The order of the low levels of BeHe₂⁶⁺ (isosceles triangle with apex angle 45°, R = 1 bohr)

Two electrons move in the continuum around fixed nuclei: He(1) and He(2) are each a distance R from Be, at an angle of 45°, where R = 1. In atomic units Ĥ = h₁ + h₂ + 1/r₁₂, with h = −∇²/2 − 2/r_He(1) − 4/r_Be − 2/r_He(2). Energies omit the nuclear repulsion, 4/0.7654 + 2·8/1 ≈ 21.226. The point group is C2v, with He(1) at (0, 0.38, −0.46), Be at (0, 0, 0.46) and He(2) at (0, −0.38, −0.46). Levels are numbered 1¹A₁, 2¹A₁, … in each sector. How much of their order can be proved?

Bounds are rounded outwards (lower ones down, upper ones up). Gaps come from the printed numbers.

The states of h below −1.59 are counted by the eigenvalues above 1 of its Birman–Schwinger kernel. Expanding that in 1950 Sturmians, with a bound on the rest, shows that eigenvalue number 30 is at most 0.959, so there are only 29: 12×a₁ + 7×b₂ + 7×b₁ + 3×a₂. Gaussian orbitals |i⟩ approximate those, and 4×a₁ + 2×b₂ + 2×b₁ + a₂ more allow for correlation. Bounds on their residuals prove h ≥ Σ eᵢ|i⟩⟨i| − 1.59(1 − P), where P projects on all 38. These are the main ones used below, with their radius about the centre of charge, their mean inverse distance from each kind of centre (which shows where they sit) and their e:

orbital | √⟨r²⟩ | ⟨1/r_He(1)⟩ | ⟨1/r_Be⟩ | e
1a₁ | 0.588 | 1.12 | 3.79 | −12.185
2a₁ | 0.759 | 1.98 | 1.47 | −8.432
1b₂ | 0.922 | 1.55 | 1.10 | −6.275
1b₁ | 1.02 | 1.01 | 1.18 | −5.435
3a₁ | 1.4 | 0.73 | 1.12 | −4.496
4a₁ | 1.3 | 1.03 | 1.05 | −3.988
2b₂ | 1.3 | 1.02 | 1.05 | −3.964
5a₁ | 1.7 | 0.77 | 0.77 | −3.450

Without repulsion a configuration has its bare energy, the sum of its e. A state with an electron outside P is only known to lie above −12.185 − 1.59 = −13.775, a ceiling on every bound from these orbitals. Bazley's projection restores part of the repulsion: by Cauchy–Schwarz, 1/r₁₂ is at least the operator that is (Q r₁₂ Q)⁻¹ on a set Q of configurations and 0 elsewhere, so that replacement lowers every level. Here Q holds all 1444 products, and the true Ĥ in the same space gives upper bounds (27 s). Each gap is relative to the level's distance below the one-electron ion at −12.179.

level | leading configuration (uncertified) | its bare energy | lower | upper | gap
1¹A₁ | (1a₁)² 96% | −12.185 − 12.185 = −24.370 | −22.362 | −22.180 | 1.8%
1³A₁ | 1a₁ 2a₁ over 99% | −12.185 − 8.432 = −20.617 | −19.603 | −19.577 | 0.35%
2¹A₁ | 1a₁ 2a₁ 95% | −12.185 − 8.432 = −20.617 | −19.230 | −19.099 | 1.9%
1³B₂ | 1a₁ 1b₂ 99% | −12.185 − 6.275 = −18.460 | −17.478 | −17.448 | 0.57%
1¹B₂ | 1a₁ 1b₂ 98% | −12.185 − 6.275 = −18.460 | −17.363 | −17.309 | 1.1%
1³B₁ | 1a₁ 1b₁ 98% | −12.185 − 5.435 = −17.620 | −16.627 | −16.601 | 0.59%
1¹B₁ | 1a₁ 1b₁ 96% | −12.185 − 5.435 = −17.620 | −16.508 | −16.453 | 1.3%
2³A₁ | 1a₁ 3a₁ 97% | −12.185 − 4.496 = −16.681 | −15.838 | −15.814 | 0.66%
3¹A₁ | 1a₁ 3a₁ 92% | −12.185 − 4.496 = −16.681 | −15.744 | −15.687 | 1.6%
4¹A₁ | (2a₁)² 82% | −8.432 − 8.432 = −16.864 | −15.529 | −15.436 | 2.9%
3³A₁ | 1a₁ 4a₁ 94% | −12.185 − 3.988 = −16.173 | −15.384 | −15.349 | 1.1%
2³B₂ | 1a₁ 2b₂ 97% | −12.185 − 3.964 = −16.149 | −15.281 | −15.230 | 1.7%
5¹A₁ | 1a₁ 4a₁ 77% | −12.185 − 3.988 = −16.173 | −15.281 | −15.182 | 3.3%
2¹B₂ | 1a₁ 2b₂ 94% | −12.185 − 3.964 = −16.149 | −15.236 | −15.158 | 2.6%
4³A₁ | 1a₁ 5a₁ 93% | −12.185 − 3.450 = −15.635 | −14.956 | −14.930 | 0.95%

The same calculation puts every other level at −14.927 or above, so exactly 8·1 + 7·3 = 29 states lie lower, counting each level's spin and spatial degeneracy. The proved order is 1¹A₁ < 1³A₁ < 2¹A₁ < 1³B₂ < 1¹B₂ < 1³B₁ < 1¹B₁ < 2³A₁ < 3¹A₁ < 4¹A₁ < 3³A₁ < {2³B₂, 5¹A₁, 2¹B₂} < 4³A₁, with overlapping enclosures in braces. Repulsion puts 3¹A₁ below 4¹A₁, although 1a₁ 3a₁ starts 0.183 above (2a₁)².

Separate Temple–Lehmann bounds with correlated Gaussians narrow 1¹A₁ to [−22.1912515, −22.1912167], 1³A₁ to [−19.5786169, −19.5785685], 2¹A₁ to [−19.10960, −19.10936] and 1³B₂ to [−17.451337, −17.451144].

Where one configuration makes up at least half of both a triplet and a singlet of the same symmetry, the best of these enclosures test Hund's rule. The means are those of the pure configuration in each spin:

configuration | levels | ⟨r₁₂⟩ | ⟨1/r₁₂⟩ | singlet − triplet | lower level
1a₁ 2a₁ | 1³A₁, 2¹A₁ | 1.08, 0.916 | 1.05, 1.52 | [0.4689685, 0.4692569] | triplet
1a₁ 1b₂ | 1³B₂, 1¹B₂ | 1.12, 1.03 | 1.03, 1.21 | [0.088144, 0.142337] | triplet
1a₁ 1b₁ | 1³B₁, 1¹B₁ | 1.12, 1.02 | 1.05, 1.26 | [0.093, 0.174] | triplet
1a₁ 3a₁ | 2³A₁, 3¹A₁ | 1.32, 1.28 | 0.901, 1.09 | [0.070, 0.151] | triplet
1a₁ 4a₁ | 3³A₁, 5¹A₁ | 1.42, 1.40 | 0.868, 1.03 | [0.068, 0.202] | triplet
1a₁ 2b₂ | 2³B₂, 2¹B₂ | 1.26, 1.23 | 0.947, 1.06 | [−0.006, 0.123] | undecided